Bounds on the charge gap of 1,3,5-trivinylbenzene in the Pariser–Parr–Pople model

The molecule is C₁₂H₁₂, with the SMILES C=Cc1cc(C=C)cc(C=C)c1. Its 12 carbons, numbered in that order, have one π orbital each, and the 12 bonds are 1–2–…–7, 8–9–10–11, 3–12, 5–8 and 9–12. The Hamiltonian is H = −t Σ hᵢⱼ + U Σ nᵢ↑nᵢ↓ + Σ Vᵢⱼ(nᵢ − 1)(nⱼ − 1), where hᵢⱼ = Σσ (c†ᵢσ cⱼσ + h.c.) hops along a bond. Here t = 2.4 eV and U = 11.26 eV. The geometry is idealized as flat, with bonds of 1.4 Å, regular rings, radial bonds from the rings and 120° angles in the chains; 1–2–3–4, 8–5–6–7 and 12–9–10–11 are trans. The last sum has each pair of atoms once. At r Å apart, Vᵢⱼ is Ohno's form U/√(1 + (Ur/14.4)²) rounded to 0.01 eV, which at the shortest distances gives 7.59 eV at 1.40 Å, 5.25 eV at 2.425 Å and 4.68 eV at 2.80 Å.

E(N) is the lowest energy of this finite lattice model with N π electrons and any spin. We bound Δ = E(13) + E(11) − 2E(12), the model's ionization energy less its electron affinity.

Bounds are rounded outwards (lower ones down, upper ones up). Differences and percentages come from the printed numbers.

The Hückel levels are ±5.4918, ±3.8833 (twice), ±2.0977 and ±1.4833 (twice) eV, so 12 free electrons close a shell below a gap of 2.9666 eV. The interaction alone is least for occupations such as 111111111110, 111111111111 and 211111111111, with 11, 12 and 13 electrons. The graph is bipartite, so particle–hole symmetry gives E(13) = E(11) + 11.26 eV.

energy | N = 11 | N = 12 | N = 13 | second difference
free electrons | −35.1621 | −36.6454 | −35.1621 | 2.9666
least interaction energy | 0 | 0 | 11.26 | 11.26
best determinant found (upper bounds) | −25.942 | −24.502 | −14.682 | 8.380
Lanczos vector (upper bounds) | −27.562 | −26.343 | −16.302 | 8.822

The Lanczos vectors have spins 1/2, 0 and 1/2. To prove Δ > 0, lower bounds on E(11) and E(13) must add up to more than 2×(−26.343) = −52.686 eV. For each N we minimize ⟨H⟩ over moments for which ⟨A†B⟩ is a positive semidefinite matrix and ⟨A†(Σnᵢ − N)⟩ = 0, averaging over the three permutations of the atoms that preserve H, and verify the dual solution in interval arithmetic. For N = 11 and 13 every multiplet has a member with total Sᶻ = ½, so that is fixed too. Rung 0 draws A and B from 1, cᵢσ, nᵢ, nᵢ↑nᵢ↓, cᵢ↑cᵢ↓ and the spins Sᵢ, and each later rung adds a family, all together with adjoints, spin-rotated images and i ↔ j.

rung | added | most moments | seconds | E(11) ≥ | E(12) ≥ | E(13) ≥ | Δ ≥ | Δ ≤
0 | – | 298 | 0.5 | −37.188 | −36.646 | −25.928 | −10.430 | 29.428
1 | nᵢ↓cᵢ↑ on the 12 atoms | 430 | 0.8 | −33.188 | −30.826 | −21.928 | −2.430 | 17.788
2 | c†ᵢσ cⱼσ′ and cᵢσ cⱼσ′ on the 12 bonds | 1176 | 7.9 | −29.709 | −27.615 | −18.449 | 4.528 | 11.366
3 | Sᶻᵢcⱼ↑ + S⁻ᵢcⱼ↓ on the 12 bonds | 1632 | 14 | −29.221 | −27.267 | −17.961 | 5.504 | 10.670
4 | nᵢcⱼ↑ on the 12 bonds | 2380 | 30 | −28.822 | −26.960 | −17.562 | 6.302 | 10.056
5 | c†ⱼ↓cᵢ↑cᵢ↓ on the 12 bonds | 3390 | 66 | −28.681 | −26.833 | −17.421 | 6.584 | 9.802

Rung 2 is the first to prove Δ > 0. By the last, 12 electrons are favoured over both 11 and 13 for every chemical potential between −26.343 + 28.681 = 2.338 and −17.421 + 26.343 = 8.922 eV. From rung 2 on, the interaction provably widens the free gap of 2.9666 eV. The last brackets on the three energies are 1.119, 0.490 and 1.119 eV wide, which makes that on Δ 3.218 eV wide, or 36% of the trial states' |Δ|.

Rung 4 gives these bounds when it is told less about the sector.

rung 4 with | E(11) ≥ | E(12) ≥ | E(13) ≥ | Δ ≥ | Δ ≤
no condition on Sᶻ | −29.059 | −26.960 | −17.799 | 5.828 | 10.056
only ⟨Σnᵢ⟩ = N | −29.060 | −26.960 | −17.800 | 5.826 | 10.056

These are some of the last rung's uncertified moments, with the symmetry-averaged trial states' in brackets.

moment | N = 11 | N = 12 | N = 13
⟨n₁⟩ | 0.840 (0.838) | 1.000 (1.000) | 1.160 (1.162)
⟨n₂⟩ | 0.990 (0.995) | 1.000 (1.000) | 1.010 (1.006)
⟨n₃⟩ | 0.932 (0.933) | 1.000 (1.000) | 1.068 (1.067)
⟨n₄⟩ | 0.904 (0.902) | 1.000 (1.000) | 1.096 (1.098)
Σ⟨nᵢ↑nᵢ↓⟩ | 1.739 (1.866) | 2.168 (2.242) | 2.739 (2.866)

For the plain Hubbard model on the same graph, in units of t, rung 4 gives:

model | E(11) | E(12) | E(13) | Δ ≥ | trial Δ | Δ ≤
Hubbard, U = 1t | [−12.477, −12.375] | [−12.555, −12.515] | [−11.477, −11.375] | 1.076 | 1.280 | 1.360
Hubbard, U = 2t | [−10.805, −10.536] | [−10.376, −10.244] | [−8.805, −8.536] | 0.878 | 1.416 | 1.680
Hubbard, U = 4t | [−8.566, −7.990] | [−7.319, −7.012] | [−4.566, −3.990] | 0.892 | 2.044 | 2.658